Moment hierarchy for the spin-1/2 Heisenberg model on the frustrated bilayer honeycomb lattice, J = (1, 1, 1)

Spins 1/2 sit on the infinite frustrated bilayer honeycomb lattice. Its 2D cell has four sites (A1 to A4), and A4(−1,0) is A4 shifted by (−1,0) cells. Each cell's 14 bonds form three symmetry classes:
class 1, J₁ = 1: A1–A4, A1–A4(−1,0), A1–A4(0,−1), A2–A3, A2–A3(1,0), A2–A3(0,1) (in a layer, making separate nets)
class 2, J₂ = 1: A1–A3, A2–A4 (rungs, making dimers)
class 3, J₃ = 1: A1–A2, A1–A2(−1,0), A1–A2(0,−1), A3–A4, A3–A4(−1,0), A3–A4(0,−1) (diagonals between the layers, making separate nets)
H = Σ J Sᵢ·Sⱼ counts each bond once, with ħ = 1. Bound the ground-state energy per site, e.

Bounds and proved ranges are rounded outwards (lower ends down, upper ends up), and a tiny safety margin can shift even round values. Gaps and percentages come from the printed numbers.

Let c₁, c₂, c₃ be the means of ⟨S·S⟩ over each class. Then e = 1.5 c₁ + 0.5 c₂ + 1.5 c₃. Squares give a first bound. Their four-spin terms cancel by S×S = iS, and an unbonded pair is given its extreme S·S.
Let S be A1's spin, and L₁ the sum over A4, A4(−1,0), A4(0,−1), L₂ the spin of A3 and L₃ the sum over A2, A2(−1,0), A2(0,−1). For U = −1.4 S − 0.2 L₁ − 0.5 L₂ − 0.2 L₃ + iS×(0.5 L₁ + L₂ + 0.5 L₃) and V = 0.7 + S·(0.5 L₁ + L₂ + 0.5 L₃),
  0 ≤ U†·U + V² = 1.96 + 2.21 S·L₁ + 3.6 S·L₂ + 2.21 S·L₃ + 0.2275 L₁² + 0.95 L₁·L₂ + 0.455 L₁·L₃ + L₂² + 0.95 L₂·L₃ + 0.2275 L₃².
On average S·L₁ = 3c₁, S·L₂ = c₂, S·L₃ = 3c₃, L₁² ≤ 3.75, L₁·L₂ = 3c₃, L₁·L₃ ≤ 1.5 + 3c₂, L₂² = 0.75, L₂·L₃ = 3c₁ and L₃² ≤ 3.75, so 9.48 c₁ + 4.965 c₂ + 9.48 c₃ ≥ −5.09875.
Multiplying by 0.1582 gives e ≥ −0.80663 + R, with the remainder R = 0.00027 c₁ − 0.28547 c₂ + 0.00027 c₃ (rounded away from zero). Since c₁ ≥ −3/4, c₂ ≤ 1/4 and c₃ ≥ −3/4, R ≥ −0.07178. So e ≥ −0.8785.

Any state bounds e from above. These repeat a unit along the given cell vectors, perhaps with commuting or disjoint gates on top, so that interval arithmetic can evaluate them on the infinite lattice.
optimized unit | repeated by | e ≤
four unentangled spins | (1,0) (0,1) | −0.625 + 10⁻⁶
four spins with 14 commuting gates exp(−iθSᶻSᶻ), one a bond, in local axes | (1,0) (0,1) | −0.7598
one 12-site cluster | (1,1) (1,−2) | −0.7286
one 12-site cluster joined by three 4-site gates | (1,1) (1,−2) | −0.7821

The matrix ⟨P†Q⟩ over any list of operators is positive semidefinite in every state. A ground state averaged over symmetries keeps its energy, so entries can be equated under translations and 24 point operations, and many vanish or coincide by spin symmetries and time reversal. Optimizing over the remaining entries, or moments, is a semidefinite program, whose dual certificate is verified in interval arithmetic. The list is centred on A1, with 1 included, and reach is the sum of an operator's sites' distances from the centre, in bonds. For example, with A1, A4, A3 as sites 0 to 2, the matrix's real part, summed over components, includes
P \ Q | S₀ | S₁ | S₂ | iS₀×S₁ | iS₀×S₂
S₀ | 3/4 | c₁ | c₂ | −c₁ | −c₂
S₁ | c₁ | 3/4 | c₃ | c₁ | 0
S₂ | c₂ | c₃ | 3/4 | 0 | c₂
iS₀×S₁ | −c₁ | c₁ | 0 | 3/8 − (1/2)c₁ | (1/2)c₃
iS₀×S₂ | −c₂ | 0 | c₂ | (1/2)c₃ | 3/8 − (1/2)c₂

rung | operators added (how many) | moments | e ≥ | relative gap to −0.7821 | uncertified c₁, c₂, c₃ | seconds
1 | Sᵢ to reach 1 (8) | 5 | −1.8751 | 140% | −0.75, 0.75, −0.75 | <0.1
2 | Sᵢ to reach 4 (62) | 37 | −1.8751 | 140% | −0.75, 0.75, −0.75 | <0.1
3 | Sᵢ·Sⱼ on bonds to reach 8 (175) | 267 | −1.0681 | 37% | −0.40, 0.25, −0.40 | 0.6
4 | Sᵢ×Sⱼ on bonds to reach 6 (103) | 513 | −0.8301 | 6.1% | −0.32, 0.25, −0.32 | 1
5 | rank-2 SᵢSⱼ on bonds to reach 6 (103) | 513 | −0.8301 | 6.1% | −0.32, 0.25, −0.32 | 2
6 | products of spins two steps apart to reach 3 (108) | 1035 | −0.8184 | 4.6% | −0.31, 0.25, −0.31 | 4
7 | three-spin products to reach 2 (84) | 1291 | −0.8152 | 4.2% | −0.31, 0.25, −0.31 | 4
8 | Sᵢ to reach 6 (128); Sᵢ·Sⱼ on bonds to reach 12 (388); Sᵢ×Sⱼ on bonds to reach 8 (175); rank-2 SᵢSⱼ on bonds to reach 12 (388); three-spin products to reach 3 (240) | 4312 | −0.8076 | 3.3% | −0.31, 0.25, −0.31 | 89
Rank 2 is the symmetric traceless part of the tensor product, and pairs two steps apart get all three products. Three-spin products live on connected triples, as Sᵢ(Sⱼ·Sₖ) and Sᵢ·(Sⱼ×Sₖ). The levels of a four-arm star require c₁ + 3c₃ ≥ −1.5, but rungs 1, 2 and 3 have −3.00, −3.00 and −1.60. Rung 4 has −1.28.

Starting from rung 7's −0.8152, each group of operators is either dropped or extended by one shell, and the extensions' gains were used to choose rung 8:
operators | e ≥ if dropped | next reach (how many) | moments | e ≥ if extended
Sᵢ | −0.8279 | 5 (92) | 1537 | −0.8127
Sᵢ·Sⱼ on bonds | −0.8154 | 9 (259) | 1494 | −0.8152
Sᵢ×Sⱼ on bonds | −0.8276 | 7 (163) | 1617 | −0.8114
rank-2 SᵢSⱼ on bonds | −0.8152 | 7 (163) | 1617 | −0.8152
products of spins two steps apart | −0.8190 | 4 (324) | 2065 | −0.8145
three-spin products | −0.8184 | 3 (240) | 1687 | −0.8130
Dropping Sᵢ costs most, 0.0127 or 38% of that rung's gap. Of the extensions that were run, that of Sᵢ×Sⱼ on bonds gains most, 0.0038 or 11% of that rung's gap. Adding Sᵢ·Sⱼ on bonds gained 0.807 at first, but only 0.0002 of that is lost by dropping them now.

Rung 8 raises the −0.8785 worked out above to −0.8076, with a separate certificate that isn't printed. So −0.8076 ≤ e ≤ −0.7821, which is 0.1571 to 0.1826 below the unentangled state's −0.625. Diagonalizing 20 sites with periods (2,−3) (1,1) gives an uncertified −0.8346, which the lower bound rules out for the infinite lattice. Minimizing and maximizing a mean under rung 7 and e ≤ −0.7821 bounds it too.
symmetry-averaged mean | rung 8, uncertified | best trial state | proved range
c₁ | −0.311 | −0.302 | −0.362 to −0.230
c₂ | 0.250 | 0.250 | ≥ 0.174
c₃ | −0.311 | −0.302 | −0.362 to −0.230
S·S on A1–A1(1,0) (2 steps) | 0.209 | not run | 0.156 to 0.243
S·S on A1–A3(1,0) (2 steps) | 0.209 | not run | 0.154 to 0.243
S·S on A1–A4(1,−1) (3 steps) | −0.202 | not run | −0.301 to −0.089
S·S on A1–A2(1,−1) (3 steps) | −0.202 | not run | not run
S·S on A1–A1(1,1) (4 steps) | 0.186 | not run | not run

At other values of J₃, rung 7 and a state with commuting gates, its repeating unit and angles chosen afresh for each row, give these bounds, beside the rung's uncertified means:
J₃ | e ≥ | e ≤ | relative gap | c₁ | c₂ | c₃ | S·S on A1–A1(1,0)
0.25 | −0.6143 | −0.5604 | 9.6% | −0.35 | −0.31 | 0.17 | 0.18
0.5 | −0.6108 | −0.5663 | 7.9% | −0.37 | 0.18 | −0.20 | 0.20
0.75 | −0.7032 | −0.6549 | 7.4% | −0.34 | 0.24 | −0.28 | 0.21
1.25 | −0.9364 | −0.8742 | 7.1% | −0.29 | 0.25 | −0.33 | 0.21
1.5 | −1.0629 | −0.9938 | 7.0% | −0.27 | 0.24 | −0.34 | 0.21
2 | −1.3254 | −1.2408 | 6.8% | −0.25 | 0.22 | −0.36 | 0.21